Ground-state bootstrap of an anharmonic well in a magnetic field

A spinless particle of unit mass and charge moves in ℝ², with ħ = 1, in a uniform field B = 3 across the plane. H = ½(p − A)² + V, with A = ½B(−y, x) and
  V = x⁴ + 0.5y² + y⁴ − 0.25x²y − 0.5y³.
Bound the ground energy E₀ on both sides.

Bounds, including those on V and trial energies, are rounded outwards (lower ones down, upper ones up). Widths, growth factors and percentages come from the printed numbers, and keep two significant digits.

Expanded,
  H = 0.5p_x² + 0.5p_y² − 1.5xp_y + 1.5yp_x + x⁴ + y⁴ − 0.25x²y − 0.5y³ + 1.125x² + 1.625y².
Means are averaged over the symmetry x → −x with complex conjugation. The equations of motion are
  i[H, x] = p_x + 1.5y
  i[H, y] = p_y − 1.5x
  i[H, p_x] = 1.5p_y − 4x³ + 0.5xy − 2.25x
  i[H, p_y] = −1.5p_x − 4y³ + 0.25x² + 1.5y² − 3.25y
and stationarity gives
  O = x: ⟨p_x⟩ + 1.5⟨y⟩ = 0
  O = p_y: −1.5⟨p_x⟩ − 4⟨y³⟩ + 0.25⟨x²⟩ + 1.5⟨y²⟩ − 3.25⟨y⟩ = 0
  O = xy: ⟨xp_y⟩ + ⟨yp_x⟩ − 1.5⟨x²⟩ + 1.5⟨y²⟩ = 0
  O = xp_x: ⟨p_x²⟩ + 1.5⟨xp_y⟩ + 1.5⟨yp_x⟩ − 4⟨x⁴⟩ + 0.5⟨x²y⟩ − 2.25⟨x²⟩ = 0
  O = yp_y: ⟨p_y²⟩ − 1.5⟨xp_y⟩ − 1.5⟨yp_x⟩ − 4⟨y⁴⟩ + 0.25⟨x²y⟩ + 1.5⟨y³⟩ − 3.25⟨y²⟩ = 0
No operator lowers the ground energy, so ⟨O†[H, O]⟩ ≥ 0:
  O = x − iy: −⟨xp_y⟩ + ⟨yp_x⟩ + 1.5⟨x²⟩ + 1.5⟨y²⟩ + 1 ≥ 0
  O = p_x + ip_y: −1.5⟨p_x²⟩ − 1.5⟨p_y²⟩ + 4⟨x³p_y⟩ − 4⟨y³p_x⟩ + 0.25⟨x²p_x⟩ − 0.5⟨xyp_y⟩ + 1.5⟨y²p_x⟩ + 2.25⟨xp_y⟩ − 3.25⟨yp_x⟩ + 6⟨x²⟩ + 6⟨y²⟩ − 1.75⟨y⟩ + 2.75 ≥ 0
  O = p_x − ip_y: 1.5⟨p_x²⟩ + 1.5⟨p_y²⟩ − 4⟨x³p_y⟩ + 4⟨y³p_x⟩ − 0.25⟨x²p_x⟩ + 0.5⟨xyp_y⟩ − 1.5⟨y²p_x⟩ − 2.25⟨xp_y⟩ + 3.25⟨yp_x⟩ + 6⟨x²⟩ + 6⟨y²⟩ − 1.75⟨y⟩ + 2.75 ≥ 0
  O = p_x − ix: −⟨p_x²⟩ + 1.5⟨xp_y⟩ − 1.5⟨yp_x⟩ − 4⟨x⁴⟩ + 0.5⟨x²y⟩ + 3.75⟨x²⟩ − 0.25⟨y⟩ + 1.625 ≥ 0
  O = p_y − iy: −⟨p_y²⟩ + 1.5⟨xp_y⟩ − 1.5⟨yp_x⟩ − 4⟨y⁴⟩ + 0.25⟨x²y⟩ + 1.5⟨y³⟩ + 2.75⟨y²⟩ − 1.5⟨y⟩ + 2.125 ≥ 0
Products of x and p are Weyl-ordered.

The lowest Landau level and V ≥ −0.001, which a sum of squares proves, give E₀ ≥ 1.499. With mixed moments, H equals 1.76 + v†Gv, where the positive pivots of G's Gaussian elimination show that it is a sum of squares:
  v = (ip_y, p_x, y², x², y, ix, 1), G = [0.5, 0.391, −0.009, −0.058, 1, −0.75, −0.028; 0.391, 0.5, 0, 0, 0.75, −0.915, 0; −0.009, 0, 1, 0, −0.25, 0.002, −0.221; −0.058, 0, 0, 1, −0.125, 0.01, −0.281; 1, 0.75, −0.25, −0.125, 2.067, −1.44, −0.009; −0.75, −0.915, 0.002, 0.01, −1.44, 1.687, 0.005; −0.028, 0, −0.221, −0.281, −0.009, 0.005, 0.155], pivots ≈ 0.50, 0.19, 1.0, 0.98, 0.0084, 0.0022, 0.015
So E₀ ≥ 1.76.

By themselves, squares O†O with O above weight 2 add nothing, since their leading terms can't cancel. They count in the rows that impose both ⟨O†O⟩ ≥ 0 and ⟨O†[H, O]⟩ ≥ 0. The weights are 1 for x and y and 2 for each momentum. The table has the least and greatest ⟨H⟩ that the constraints allow, for all O up to a weight, from exactly checked semidefinite duals. The width between them is relative to E₀ − min V ≈ 2.00.

constraints | free moments | lower | upper | width | seconds
squares only | 16 | 1.77 | none | — | 0.02
both, weight 2 | 13 | 1.77 | 2.44 | 0.34 | 0.03
both, weight 3 | 27 | 1.9955 | 2.021 | 0.013 | 0.06
both, weight 4 | 43 | 1.9971375 | 1.99742 | 1.4×10⁻⁴ | 0.3
both, weight 5 | 70 | 1.99714647 | 1.99714704 | 2.9×10⁻⁷ | 1

A trial state with 46 oscillator states a mode gives E₀ ≤ 1.99714651. With constraints left out at weight 3, each bound's distance from the opposite end of the best interval, [1.99714647, 1.99714651], grows by the factor in brackets:

restriction | lower | upper
momenta appear in no product | 1.981 (×9.8) | 2.43 (×18)
no O above weight 2 mixes variables | 1.9932 (×2.4) | 2.024 (×1.1)
⟨O†[H, O]⟩ ≥ 0 only to weight 2, stationarity kept | 1.77 (×140) | 2.44 (×19)
⟨O†O⟩ only to weight 2 | 1.78 (×130) | 2.44 (×19)

With ⟨H⟩ at most the trial state's energy, the constraints bound other means, beside uncertified values.

mean of | certified at weight 3 | an optimum with squares only
L = xp_y − yp_x | [0.0216, 0.0276] | 0.030
x² + y² | [0.4568, 0.4615] | 0.54
y | [0.1063, 0.1126] | 0.12
x² − y² | [0.0112, 0.0178] | 0.046
(x² + y²)² | [0.4019, 0.4106] | 0.31

The trial states (x + iy)ᵐ exp(−(x² + y²)/4v) have energies
  m = 0: 0.25/v + 2.75v + 6v² ≤ 2.032 at v = 0.22
  m = 1: 0.5/v − 1.5 + 5.5v + 18v² ≤ 2.820 at v = 0.2
At B = 0, weight 3 and a trial state put the ground energy in [1.4415, 1.4450], so the diamagnetic shift is in [0.55214, 0.55565]. Keeping the zero-field state adds B²⟨x² + y²⟩/8 ≈ 0.6356, which is 14% above the shift's upper bound. In other fields, at weight 3:

B | E₀ | ⟨xp_y − yp_x⟩
1.5 | [1.591, 1.628] | [0.006, 0.038]
4.5 | [2.559, 2.577] | [0.026, 0.075]
6 | [3.208, 3.220] | [0.032, 0.086]